Weighted clusters for a compass-type model on a six-coordinated tetragonal net, K = (1, 1)

Spins 1/2 with Pauli matrices σ = (X, Y, Z) sit on an infinite six-coordinated tetragonal net. Its 3D cell has four sites (A1 to A4), and A2(0,0,−1) is A2 shifted by (0,0,−1) cells. Each cell's twelve bonds form two symmetry classes:
class 1, K₁ = 1: x-bonds A1–A2, A1–A2(0,0,−1), A3–A4, A3–A4(0,0,−1); y-bonds A1–A3, A1–A3(0,0,1), A2–A4, A2–A4(0,0,1) (making one-dimensional strands)
class 2, K₂ = 1: x-bonds A1–A3(1,0,0), A2–A4(1,0,0); y-bonds A1–A2(0,1,0), A3–A4(0,1,0) (making squares)
H = Σ K σᵞᵢσᵞⱼ counts each bond once. Here γ is the bond's own axis. Bound the ground-state energy per site, e.

Bounds are rounded outwards (lower ones down, upper ones up). Unless stated otherwise, gaps and percentages come from the printed numbers.

Let k₁, k₂ be the means of ⟨σᵞσᵞ⟩ over each class. Then e = 2k₁ + k₂. A symmetry that permutes the bonds' axes permutes X, Y and Z with them, by a rotation that includes time reversal if the permutation is odd. A site's half of its bonds splits by axis into anticommuting sums, with norms (1.5, 1.5) at A1. Their squares add, so e ≥ −√(1.5² + 1.5²) ≥ −2.1214.

Any state bounds e from above. These repeat a unit along the given cell vectors, perhaps with commuting or disjoint gates on top, so that interval arithmetic can evaluate them on the infinite lattice.
optimized unit | repeated by | e ≤
four unentangled spins | (1,0,0) (0,1,0) (0,0,1) | −1.5 + 10⁻⁶
four spins with 12 commuting gates exp(−iθSᶻSᶻ), one a bond, in local axes | (1,0,0) (0,1,0) (0,0,1) | −1.6215
one 16-site cluster | (1,0,0) (1,0,−2) (0,2,0) | −1.5884
one 16-site cluster joined by four 4-site gates | (1,1,0) (1,−1,−1) (0,0,2) | −1.6326

For Anderson's cluster bound, spread one cell's total couplings, 8 for k₁ and 4 for k₂, over the matching terms in a cluster, to make an operator W. Averaged over its symmetry copies, ⟨W⟩ = 4e in the ground state, so e ≥ λ/4 for its lowest eigenvalue λ. The weights can be tuned, and other terms added with weights that cancel over equivalent places, since neither changes that average. These are six of 43 clusters tried with tuned weights, each the best trade-off of bound and simplicity in its size range, except IV, picked as a weaker contrast:
I, a class-1 bond with two of its ten neighbours: A1, A2, A1(0,−1,0), A2(0,1,0)
II, a class-1 bond with four of its ten neighbours: A1, A2, A4, A3(0,0,1), A3(1,0,0), A4(1,0,0)
III, A1 with its six neighbours and two further sites: A1, A2, A3, A2(0,0,−1), A3(0,0,1), A4, A2(0,1,0), A3(1,0,0), A4(1,1,0)
IV, a class-2 bond with six of its ten neighbours and two further sites: A1, A3(1,0,0), A2(0,1,0), A4(1,1,0), A2, A2(0,0,−1), A4(1,0,0), A4(1,0,−1), A4, A2(1,0,−1)
V, A1 with its six neighbours and four further sites: A1, A2, A3, A2(0,0,−1), A3(0,0,1), A4, A2(0,1,0), A3(1,0,0), A4(1,1,0), A4(0,0,1), A4(0,0,−1)
VI, A1 with its six neighbours and six further sites: A1, A2, A3, A2(0,0,−1), A3(0,0,1), A4, A2(0,1,0), A3(1,0,0), A4(1,1,0), A1(0,0,1), A1(0,0,−1), A4(0,0,1), A4(0,0,−1)

The table has certified lower bounds on e, with the number of free weights in brackets. The gap is from a row's best bound to the best trial state's energy, relative to that energy's magnitude, 1.6326.
cluster | sites | bonds by class | equal weights | tuned weights | added pair terms | added four-site terms | gap | seconds
I | 4 | 1+2 | −2.2361 | none free | none free | none free | 37% | <0.1
II | 6 | 5+2 | −2.3244 | −1.9685 (3) | −1.9685 (10) | −1.9305 (21) | 18% | 0.2
III | 9 | 8+4 | −1.8331 | −1.8139 (2) | −1.7997 (11) | not run | 10% | 0.2
IV | 10 | 8+6 | −2.0033 | −1.9276 (4) | −1.9071 (22) | not run | 17% | 0.6
V | 11 | 12+4 | −1.8471 | −1.7853 (3) | −1.7807 (18) | not run | 9.1% | 1
VI | 13 | 16+4 | −1.7993 | −1.7624 (4) | −1.7476 (32) | not run | 7.0% | 49
On VI, tuned weights close 22% of the gap from −1.7993 and added pair terms 8.9%. The 9 sites of III beat the 10 of IV by 0.1074.

Number the sites of VI from 1 to 13. Each row's terms share its weight evenly.
for | terms | equal weight | mean in a ground state of that W | tuned weight
k₁ | 1–2, 1–3, 1–4, 1–5 | 2 | −0.490 | 4
k₁ | 2–6, 3–6, 4–6, 5–6 | 2 | −0.573 | 2
k₁ | 2–10, 3–11, 4–11, 5–10 | 2 | −0.618 | 0.7
k₁ | 2–12, 3–13, 4–13, 5–12 | 2 | −0.624 | 1.3
k₂ | 1–7, 1–8 | 2 | −0.617 | 2.7
k₂ | 7–9, 8–9 | 2 | −0.676 | 1.3
Equal weights let k₁ be −0.624 on 2–12 but −0.490 on the equivalent 1–2. Tuning gives these two terms the weights 0.33 and 1.0, and both means become −0.572 in a mixture of the tuned W's lowest states. With these rounded weights, interval Cholesky factorization proves W ≥ −7.0496, so e ≥ −1.7624.

That optimum still tells apart operators that the lattice makes equivalent. Added terms equalize the sets (a), (b) and (c) in turn, each the best of up to four tried, using five of the 28 further free weights.
set | added terms | mean just before its turn | weight
(a) | X₁₀X₁₁, Y₁₀Y₁₁ | 0.642 | 0.1
(a) | X₁₂X₁₃, Y₁₂Y₁₃ | 0.513 | −0.1
(b) | X₁X₁₀, X₁X₁₁, Y₁Y₁₀, Y₁Y₁₁ | 0.482 | −0.7
(b) | X₂X₄, Y₃Y₅ | 0.574 | 0.9
(b) | X₃X₅, Y₂Y₄ | 0.503 | −0.3
(b) | X₆X₁₂, X₆X₁₃, Y₆Y₁₂, Y₆Y₁₃ | 0.533 | 0.1
(c) | X₄X₁₀, X₂X₁₁, Y₃Y₁₀, Y₅Y₁₁ | −0.542 | −0.2
(c) | X₃X₁₂, X₅X₁₃, Y₂Y₁₃, Y₄Y₁₂ | −0.512 | 0.2
The six earlier weights are now 5.8, 1, 0.2, 1, 2.7, 1.3. With this rounding, W ≥ −6.9953, so e ≥ −1.7489, a gain of 0.0135. With unrounded weights, the three steps bring 20%, 74% and 6% of the gain. The table's −1.7476 comes from a separate certificate, with all 32 free weights tuned to seven decimals.

The best lower bound is the table's entry for VI with added pair terms, whose certificate isn't printed. So −1.7476 ≤ e ≤ −1.6326, which is 0.1326 to 0.2476 below the unentangled state's −1.5. Diagonalizing 16 sites with periods (1,1,0) (1,−1,−1) (0,0,2) gives an uncertified −1.6812.
uncertified mean | optimum of cluster VI | best trial state | difference × coefficient in e
k₁ | −0.5758 | −0.5388 | 0.0740
k₂ | −0.5958 | −0.5551 | 0.0407
The last column adds up to 0.1147, which differs from cluster VI's gap of 0.1150 owing to rounding.

Retuning cluster V, without added terms, at other values of K₂ gives these bounds, beside its uncertified means:
K₂ | e ≥ | k₁ | k₂
0.25 | −1.3300 | −0.59 | −0.60
0.5 | −1.4803 | −0.59 | −0.60
0.75 | −1.6322 | −0.59 | −0.61
1.25 | −1.9396 | −0.58 | −0.62
1.5 | −2.0948 | −0.58 | −0.62
2 | −2.4078 | −0.57 | −0.63
Used as a trial state at another K₂, the original ground state has energy e + (k₂)(K₂ − 1), which can't be below that row's bound. Since e ≤ −1.6326, K₂ = 2 gives k₂ ≥ (−2.4078 + 1.6326)/1 ≥ −0.776 and K₂ = 0.25 gives k₂ ≤ (−1.3300 + 1.6326)/(−0.75) ≤ −0.403.